An acceptor in a spherical valence band under uniaxial strain

The Luttinger parameters are γ₁ = 1 and γ₂ = γ₃ = 0.1. With spin-3/2 matrices J, in effective atomic units, H = 0.625p² − 0.1(p·J)² − 0.05J_z² − 1/r. Enclose E, the lowest level with F_z = L_z + J_z = 3/2 and even parity, in the 3D continuum.

Bounds are rounded outwards (lower ones down, upper ones up). Gaps and percentages come from the printed numbers.

The bands' inverse masses are 0.8 and 1.2. At p = 0 the states J_z = 3/2, 1/2, −1/2, −3/2 have energies −0.1125, −0.0125, −0.0125 and −0.1125, so the lowest edge is E₀ = −0.1125. The kinetic energy is ½p·Gp for a 12×12 matrix G, whose symmetric choice has eigenvalues 0.6 (×4), 1.1 (×6) and 1.5 (×2). The momenta commute, so 0.2iε_abc J_c can be added to G_ab for free, which makes them 0.8 (×10) and 2 (×2).

The kinetic energy is at least 0.4p², and the sector's lowest Coulomb level has n = 1, so E ≥ −1/(2·0.8·1²) − 0.1125 ≥ −0.7375. From above, the trial function e^(−λr) with nℓ, m, spin = 1s, 0, 3/2 has ⟨H⟩ = 0.5λ² − λ − 0.1125, and λ = 1 gives E ≤ −0.6125.

To prove E ≥ ε, show that H − ε has no negative eigenvalue. For a share t of the kinetic energy, write H − ε = [t(p² + λ²)/2 − 1/r] + W. The bracket is diagonal in the Sturmians, which are Coulomb functions with the common exponent λ and ⟨1/r⟩ = 1. Its entries are tλn − 1, with n = radial nodes + ℓ + 1, so only the first few are negative. W is a sum of squares ‖Xψ‖². Projecting each Xψ on a few Sturmians can only lower it, and leaves a finite matrix (Bazley–Fox).

Take t = 0.79, λ = 1.2 and ε = −0.6814, so that W = ½p·(G − 0.79)p + diag(0.0001, 0.1001, 0.1001, 0.0001). Drop the last term, which is positive. Let c₁ to c₁₀ be ψ's coefficients on (nℓ, m, spin) = (1s, 0, 3/2), (2s, 0, 3/2), (3s, 0, 3/2), (3d, 2, −1/2), (3d, 1, 1/2), (3d, 0, 3/2), (4s, 0, 3/2), (4d, 2, −1/2), (4d, 1, 1/2), (4d, 0, 3/2). The bracket is nonnegative on all others, and on these it gives
  −0.052c₁² + 0.896c₂² + 1.844c₃² + 1.844c₄² + 1.844c₅² + 1.844c₆² + 2.792c₇² + 2.792c₈² + 2.792c₉² + 2.792c₁₀².
Projected on n ≤ 3, the term in p·(G − t)p adds
  0.1134(c₁ + (√2/3)c₂ − (√3/3)c₃ + (40√3/63)c₄ − (40√3/63)c₅ + (20√6/63)c₆ − (1/3)c₇ + (20√2/63)c₈ − (20√2/63)c₉ + (20/63)c₁₀)²
  + 0.1260(c₂ − (√2/2)c₇ + (20/21)c₈ − (20/21)c₉ + (10√2/21)c₁₀)²
  + 0.01406(c₄ − (20/41)c₅ + (10√2/41)c₆ + (√6/6)c₈ − (10√6/123)c₉ + (10√3/123)c₁₀)²
  + 0.01071(c₅ − (10√2/61)c₆ + (√6/6)c₉ − (10√3/183)c₁₀)²
  + 0.008380(c₆ + (√6/6)c₁₀)²
  + 0.01171(c₈ − (20/41)c₉ + (10√2/41)c₁₀)²
  + 0.008927(c₉ − (10√2/61)c₁₀)²
  + 0.006984(c₁₀)².
The sum has the diagonal 0.0614, 1.05, 1.88, 2.00, 2.00, 1.92, 2.87, 2.94, 2.94, 2.87. Eliminating c₁₀ down to c₁ gives the pivots 2.87, 2.94, 2.93, 2.86, 1.92, 1.99, 1.98, 1.88, 1.02, 0.039. With no negative pivots, E ≥ −0.6814.

Now every square is projected on n ≤ N + 1 and ℓ ≤ max ℓ + 1. The upper bound is Rayleigh–Ritz's on n ≤ N, with its own λ, and both are checked in interval arithmetic.
N | max ℓ | functions | λ | t | lower | upper | gap/binding | seconds, given λ
1 | 0 | 1 | 1.1 | 0.79 | −0.657 | −0.612 | 0.087 | 0.06
2 | 1 | 2 | 1.1 | 0.79 | −0.6400 | −0.612 | 0.054 | 0.06
3 | 2 | 6 | 1.1 | 0.79 | −0.6349 | −0.6287 | 0.012 | 0.06
5 | 4 | 18 | 1.1 | 0.79 | −0.6318 | −0.62974 | 0.0040 | 0.06
7 | 5 | 34 | 1.1 | 0.79 | −0.63080 | −0.629951 | 0.0016 | 0.06
10 | 6 | 74 | 1.1 | 0.79 | −0.63033 | −0.629982 | 6.7e-4 | 0.08
14 | 7 | 122 | 1.1 | 0.79 | −0.63014 | −0.629993 | 2.8e-4 | 0.1
20 | 8 | 242 | 1.1 | 0.79 | −0.630050 | −0.629994 | 1.1e-4 | 0.2
28 | 10 | 442 | 1.1 | 0.79 | −0.630017 | −0.629995 | 4.3e-5 | 0.4
36 | 12 | 698 | 1.1 | 0.79 | −0.630006 | −0.629995 | 2.1e-5 | 1
The binding energy obeys 0.517495 ≤ E₀ − E ≤ 0.517506, and relative gaps use its lower end. The earlier lower bounds fall short of the best upper one by 21% (heaviest mass) and 9.9% (the worked projection).

Keeping only the lowest angular momenta, at N = 20 and the same λ, with t searched afresh:
max ℓ | its weight in ψ at N = 36 (uncertified) | lower | upper
0 | 0.9856 | −0.6322 | −0.612
2 | 0.0143 | −0.630050 | −0.629994
4 | 3.0e-7 | −0.630050 | −0.629994
6 | 5.4e-12 | −0.630050 | −0.629994

The best Ritz function's moments (uncertified), with the first trial's in brackets, are ⟨1/r⟩ ≈ 1.04 (1.00), ⟨r⟩ ≈ 1.45 (1.50), ⟨p²⟩ ≈ 1.11 (1.00), ⟨J_z⟩ ≈ 1.48 (1.50) and ⟨J_z²⟩ ≈ 2.23 (2.25).

Varying the coefficient of J_z²:
coefficient of J_z² | E₀ | binding at least | at most
0 | 0 | 0.51871 | 0.51874
−0.025 | −0.05625 | 0.51806 | 0.51810
−0.05 | −0.1125 | 0.51749 | 0.51751
−0.1 | −0.225 | 0.51651 | 0.51654
−0.2 | −0.45 | 0.51499 | 0.51502

The sector's lowest level of H + gJ_z² is concave in g, and its slope is the mean ⟨J_z²⟩. So the chords between lower bounds at ±g and E ≤ −0.629995 enclose that mean.
g | lower at g | lower at −g | mean ≥ | ≤
0.01 | −0.607728 | −0.652294 | 2.2267 | 2.2299
0.002 | −0.625550 | −0.634463 | 2.222 | 2.234
0.0002 | −0.629561 | −0.630451 | 2.17 | 2.28